Heisenberg ring of five spins with a staggered mode

With Pauli matrices X, Y, Z, and no cut-off on the quanta, whose energy is the unit,
H = h + a†a + gV(a + a†), g = 0.4,
h = 0.5(X₁X₂ + Y₁Y₂ + Z₁Z₂ + X₁X₅ + Y₁Y₅ + Z₁Z₅ + X₂X₃ + Y₂Y₃ + Z₂Z₃ + X₃X₄ + Y₃Y₄ + Z₃Z₄ + X₄X₅ + Y₄Y₅ + Z₄Z₅),
V = Z₁ − Z₂ + Z₃ + Z₄ − Z₅.
Enclose the lowest energy E.

Bounds are rounded outwards (lower ones down, upper ones up). Gaps come from the printed numbers.

h has the lowest level −3.736. With |A|² = A†A, dropping |a + gV|² leaves h − 0.16V² ≥ −6.344, where
V² = 5 − 2(Z₁Z₂ − Z₁Z₃ − Z₁Z₄ + Z₁Z₅ + Z₂Z₃ + Z₂Z₄ − Z₂Z₅ − Z₃Z₄ + Z₃Z₅ + Z₄Z₅).
The bound ignores the commutators
C = [h, V] = 2i(X₁Y₂ − Y₁X₂ + X₁Y₅ − Y₁X₅ − X₂Y₃ + Y₂X₃ + X₄Y₅ − Y₄X₅),
D = [V, C] = −8(X₁X₂ + Y₁Y₂ + X₁X₅ + Y₁Y₅ + X₂X₃ + Y₂Y₃ + X₄X₅ + Y₄Y₅),
C†C = 32 − 8(Z₁Z₂ − X₁X₃ − Y₁Y₃ − X₁X₄ − Y₁Y₄ + Z₁Z₅ + Z₂Z₃ − X₂X₅ − Y₂Y₅ + Z₄Z₅) − 8(X₁X₂Y₃Y₅ − X₁Y₂X₃Y₅ − Y₁X₂Y₃X₅ + Y₁Y₂X₃X₅ − X₁Y₂X₄Y₅ + X₁Y₂Y₄X₅ + Y₁X₂X₄Y₅ − Y₁X₂Y₄X₅ + X₂Y₃X₄Y₅ − X₂Y₃Y₄X₅ − Y₂X₃X₄Y₅ + Y₂X₃Y₄X₅).

Eigenstates have ⟨[H, Va]⟩ = ⟨(C − V)a − gV²⟩ = 0. Adding cg times this and its adjoint turns the square into |a + g(1 − c)V − gcC|², and leaves h − g²[(1 + c²)V² − c(1 − c)D + c²C†C]. Its lowest level, a lower bound on E for any c, is at least −6.240 at c = 0.03, −6.192 at 0.05, −6.143 at 0.1, −6.200 at 0.15 and −6.370 at 0.2 (near the best of eleven values tried, 20 ms in all). For c = 0.1 the operator is
h − 0.1616V² + 0.0144D − 0.0016C†C = −0.8592 + 0.3848(X₁X₂ + Y₁Y₂ + X₁X₅ + Y₁Y₅ + X₂X₃ + Y₂Y₃ + X₄X₅ + Y₄Y₅) + 0.836(Z₁Z₂ + Z₁Z₅ + Z₂Z₃ + Z₄Z₅) − 0.0128(X₁X₃ + Y₁Y₃ + X₁X₄ + Y₁Y₄ + X₂X₅ + Y₂Y₅) − 0.3232(Z₁Z₃ + Z₁Z₄ − Z₂Z₄ + Z₂Z₅ − Z₃Z₅) + 0.5(X₃X₄ + Y₃Y₄) + 0.1768Z₃Z₄ + 0.0128(X₁X₂Y₃Y₅ − X₁Y₂X₃Y₅ − Y₁X₂Y₃X₅ + Y₁Y₂X₃X₅ − X₁Y₂X₄Y₅ + X₁Y₂Y₄X₅ + Y₁X₂X₄Y₅ − Y₁X₂Y₄X₅ + X₂Y₃X₄Y₅ − X₂Y₃Y₄X₅ − Y₂X₃X₄Y₅ + Y₂X₃Y₄X₅).

The adiabatic bound works with the coordinate q = (a + a†)/2 instead. The zero-point energy of an oscillator of frequency κ gives a†a ≥ (1 − κ²)q² − (1 − κ)/2, and what is left can be minimized at each q. The lowest level of h + 0.8qV is concave in q, so it lies above its chords, and its slope is at most 4 in size. At q = 0, ±0.4, …, ±2.4 it is at least −3.737, −4.574, −5.744, −7.095, −8.538, −10.032, −11.556. With κ = 0.05 the worst piece is −2.562 − 3.735q + 0.9975q² − 0.475, at q ≈ 1.872, so E ≥ −6.534. A finer and wider grid gives −6.530 at κ = 0.05, and a coherent state at q = 1.9 gives E ≤ −6.044.

Ritz gives −4.457 with 1 quantum, −4.994 with 2, −5.639 with 4, −6.036 with 8 and −6.0722851 with 16. From below, E ≥ x if every 32×32 pivot Fₙ = h + n − x − (n + 1)g²VFₙ₊₁⁻¹V is positive, where a completed square shows Fₙ ≥ n/2 for large n. With that and Ritz at 32 quanta, E is in [−6.0722890, −6.0722889] (90 ms). Relative to the shift from h's level (≈ 2.34) the gaps are 12% (square), 3.0% (commutator) and 20% (adiabatic).

uncertified means | h | V² | D | C†C
lowest level at c = 0 | −2.99 | 20.94 | 25.42 | 56.58
at c = 0.1 | −2.71 | 22.44 | 20.16 | 60.56
Ritz state, with ⟨a†a⟩ ≈ 3.5 | −2.57 | 22.90 | 17.85 | 63.77

As g varies, with the lower bounds on the left:
g | square | commutator (c) | adiabatic (κ) | E | coherent state
0.1 | −3.844 | −3.810 (0.2) | −3.969 (0.75) | [−3.795, −3.794] | −3.776
0.2 | −4.212 | −4.086 (0.15) | −4.338 (0.4) | [−4.028, −4.027] | −3.966
0.3 | −4.988 | −4.780 (0.15) | −5.093 (0.15) | [−4.691, −4.690] | −4.630
0.4 | −6.344 | −6.143 (0.1) | −6.530 (0.05) | [−6.073, −6.072] | −6.044
0.6 | −10.921 | −10.801 (0.05) | −11.258 (0.05) | [−10.767, −10.766] | −10.758
0.8 | −17.747 | −17.673 (0.03) | −18.151 (0) | [−17.653, −17.652] | −17.650